Effective mass along ∇x from the ground state's density, in a hexagonal lattice with plane group p6mm

In the infinite continuum, H = −∇² + (∇²√ρ)/√ρ has ground state √ρ, where

ρ = 1 − 0.04 C₁ − 0.08 C₂ − 0.06 C₃
C₁ = cos x + cos y + cos(x − y)
C₂ = cos(2x − y) + cos(x − 2y) + cos(x + y)
C₃ = cos(3x − 2y) + cos(3x − y) + cos(2x − 3y) + cos(2x + y) + cos(x − 3y) + cos(x + 2y)

The coordinates are the phases of the reciprocal basis vectors, in which ∇² = ∂x² + ∂x∂y + ∂y². For small k along ∇x the lowest band is φ|k|². Bound φ = m/m*, which is also a mean-field condensate's superfluid fraction at this density.

Bounds are rounded outwards (lower ones down, upper ones up). Percentages come from the printed numbers.

For periodic u, the state √ρ exp(iκ(x + u)) has energy κ²J, where J = ⟨ρ|∇(x + u)|²⟩ is a mean over the cell. The best u is exact to order κ², so φ = min J. Subdivision and a term-by-term estimate prove 0.28 ≤ ρ ≤ 1.25, so φ ≥ 0.28. By Cauchy–Schwarz, any conserved current also gives a lower bound. A uniform one gives φ ≥ 1/⟨1/ρ⟩ ≥ 0.96. At fixed x, ρ averages to 1 − 0.04 cos x, so the best u(x) gives the harmonic mean of that, φ ≤ 1.000.

Any u has a residual r = ∇·ρ∇(x + u), and correcting it would lower J by exactly ⟨r (−∇·ρ∇)⁻¹ r⟩. Replacing ρ there by its extremes puts the minimum between J − R/0.28 and J − R/1.25, where R = ⟨r (−∇²)⁻¹ r⟩. These 26 waves are needed, with −∇²f = tf:

wave | t | mean square
f₁ = sin x | 1 | 1/2
f₂ = sin y + sin(x − y) | 1 | 1
f₃ = sin(2x − y) + sin(x + y) | 3 | 1
f₄ = sin(3x − y) + sin(2x + y) | 7 | 1
f₅ = sin(3x − 2y) + sin(x + 2y) | 7 | 1
f₆ = sin(2x − 3y) − sin(x − 3y) | 7 | 1
f₇ = sin 2x | 4 | 1/2
f₈ = sin 2y + sin(2x − 2y) | 4 | 1
f₉ = sin 3x | 9 | 1/2
f₁₀ = sin 3y + sin(3x − 3y) | 9 | 1
f₁₁ = sin(4x − 2y) + sin(2x + 2y) | 12 | 1
f₁₂ = sin(4x − y) + sin(3x + y) | 13 | 1
f₁₃ = sin(4x − 3y) + sin(x + 3y) | 13 | 1
f₁₄ = sin(3x − 4y) − sin(x − 4y) | 13 | 1
f₁₅ = sin 4x | 16 | 1/2
f₁₆ = sin 4y + sin(4x − 4y) | 16 | 1
f₁₇ = sin(5x − 2y) + sin(3x + 2y) | 19 | 1
f₁₈ = sin(5x − 3y) + sin(2x + 3y) | 19 | 1
f₁₉ = sin(5x − y) + sin(4x + y) | 21 | 1
f₂₀ = sin(5x − 4y) + sin(x + 4y) | 21 | 1
f₂₁ = sin(4x − 5y) − sin(x − 5y) | 21 | 1
f₂₂ = sin 5x | 25 | 1/2
f₂₃ = sin 5y + sin(5x − 5y) | 25 | 1
f₂₄ = sin(6x − 3y) + sin(3x + 3y) | 27 | 1
f₂₅ = sin(6x − 2y) + sin(4x + 2y) | 28 | 1
f₂₆ = sin(6x − 4y) + sin(2x + 4y) | 28 | 1

∇x·∇C₁ = −f₁ − 0.5 f₂, ∇x·∇C₂ = −1.5 f₃ and ∇x·∇C₃ = −2.5 f₄ − 2 f₅ − 0.5 f₆. So u = 0 has r = 0.04 f₁ + 0.02 f₂ + 0.12 f₃ + 0.15 f₄ + 0.12 f₅ + 0.03 f₆ and R = 0.04²×(1/2)/1 + 0.02²×1/1 + 0.12²×1/3 + 0.15²×1/7 + 0.12²×1/7 + 0.03²×1/7 ≈ 0.01140, giving 0.959 ≤ φ ≤ 0.991, which gains nothing from below. Next vary u in f₁, f₃, f₄ and f₅.

−∇·(C₁∇f₁) = (1/4) f₂ + (3/4) f₃ + f₇
−∇·(C₂∇f₁) = (1/4) f₂ + (5/4) f₄ + (1/2) f₈
−∇·(C₃∇f₁) = (3/4) f₃ + (1/4) f₆ + (1/2) f₈ + (3/4) f₁₀ + (3/2) f₁₁ + (7/4) f₁₂
−∇·(C₁∇f₃) = (3/2) f₁ + (3/4) f₂ + (9/4) f₄ + (9/4) f₅ + 3 f₇ + (3/2) f₈
−∇·(C₂∇f₃) = (3/4) f₃ + (9/2) f₉ + (9/4) f₁₀ + 3 f₁₁
−∇·(C₃∇f₃) = (3/2) f₁ + (3/4) f₂ + (3/4) f₅ − (3/4) f₆ + (9/4) f₁₂ + (9/4) f₁₄ + 6 f₁₅ + 3 f₁₆ + (15/4) f₁₇ + (15/4) f₁₈
−∇·(C₁∇f₄) = (9/4) f₃ + (13/4) f₅ + 5 f₇ + (15/2) f₉ + (9/2) f₁₁ + (19/4) f₁₂
−∇·(C₂∇f₄) = (5/2) f₁ + (11/4) f₄ + 2 f₈ + (17/4) f₁₃ + 10 f₁₅ + (23/4) f₁₇
−∇·(C₃∇f₄) = (1/4) f₂ + (7/4) f₅ + (7/4) f₆ + 3 f₁₁ + 4 f₁₆ + (21/4) f₁₉ + (21/4) f₂₀ + (25/2) f₂₂ + (27/4) f₂₄ + 7 f₂₅
−∇·(C₁∇f₅) = (9/4) f₃ + (13/4) f₄ + (5/2) f₈ + (15/4) f₁₀ + (9/2) f₁₁ + (19/4) f₁₃
−∇·(C₂∇f₅) = (5/4) f₂ + (11/4) f₆ + 4 f₇ + (17/4) f₁₂ + 5 f₁₆ + (23/4) f₁₈
−∇·(C₃∇f₅) = −(1/4) f₂ + (3/4) f₃ + (7/4) f₄ − (7/4) f₆ + 8 f₁₅ + (21/4) f₁₉ + (21/4) f₂₁ + (25/4) f₂₃ + (27/4) f₂₄ + 7 f₂₆

With coefficients c₁, c₃, c₄ and c₅, J = 1 − 0.04 c₁ − 0.24 c₃ − 0.3 c₄ − 0.24 c₅ + 0.5 c₁² − 0.15 c₁c₃ − 0.2 c₁c₄ + 2.94 c₃² − 0.18 c₃c₄ − 0.27 c₃c₅ + 6.78 c₄² − 0.47 c₄c₅ + 7 c₅². Near its minimum, u = 0.051 f₁ + 0.044 f₃ + 0.024 f₄ + 0.019 f₅ has J ≈ 0.98785 and
r = 0.0004 f₁ + 0.026805 f₂ − 0.00081 f₃ + 0.000805 f₄ − 0.00142 f₅ + 0.03349 f₆ + 0.0182 f₇ + 0.01195 f₈ + 0.02304 f₉ + 0.013065 f₁₀ + 0.02721 f₁₁ + 0.022315 f₁₂ + 0.01177 f₁₃ + 0.00594 f₁₄ + 0.04416 f₁₅ + 0.02128 f₁₆ + 0.02094 f₁₇ + 0.01864 f₁₈ + 0.013545 f₁₉ + 0.00756 f₂₀ + 0.005985 f₂₁ + 0.018 f₂₂ + 0.007125 f₂₃ + 0.017415 f₂₄ + 0.01008 f₂₅ + 0.00798 f₂₆.
Then R ≈ 0.00129 (its largest parts being 56% from f₂, 12% from f₆ and 4.8% from f₁₁), so 0.9832 ≤ φ ≤ 0.9869. The best u has the symmetry of ∇x·∇ρ, and all such waves up to a cutoff give:

symmetrized waves in u | J ≤ | φ ≥ | φ ≤ | width/(1 − φ) | time
8 with t ≤ 7 | 0.9869 | 0.9854 | 0.9866 | 8.7% | 0.9 ms
19 with t ≤ 19 | 0.98643 | 0.98602 | 0.98634 | 2.3% | 5 ms
42 with t ≤ 43 | 0.986272 | 0.986245 | 0.986266 | 0.15% | 1 ms
94 with t ≤ 100 | 0.98626075 | 0.98626017 | 0.98626062 | 0.0033% | 1 ms
207 with t ≤ 223 | 0.98626050 | 0.98626048 | 0.98626050 | 0.00015% | 7 ms

So 1.01393090 ≤ m*/m ≤ 1.01393093. Second order in ρ − 1 gives 1 − 0.01140, which is provably too high, by about 17% of 1 − φ.

Changing the modulation gives:

ρ | second order | certified φ
1 − 0.02 C₁ − 0.04 C₂ − 0.03 C₃ | 0.9972 | [0.9969, 0.9970]
1 + 0.02 C₁ + 0.04 C₂ + 0.03 C₃ | 0.9972 | [0.9972, 0.9973]
1 − 0.08 C₂ − 0.06 C₃ | 0.9898 | [0.9890, 0.9891]
1 − 0.04 C₁ − 0.06 C₃ | 0.9934 | [0.9930, 0.9931]
1 − 0.04 C₁ − 0.08 C₂ | 0.9940 | [0.9936, 0.9937]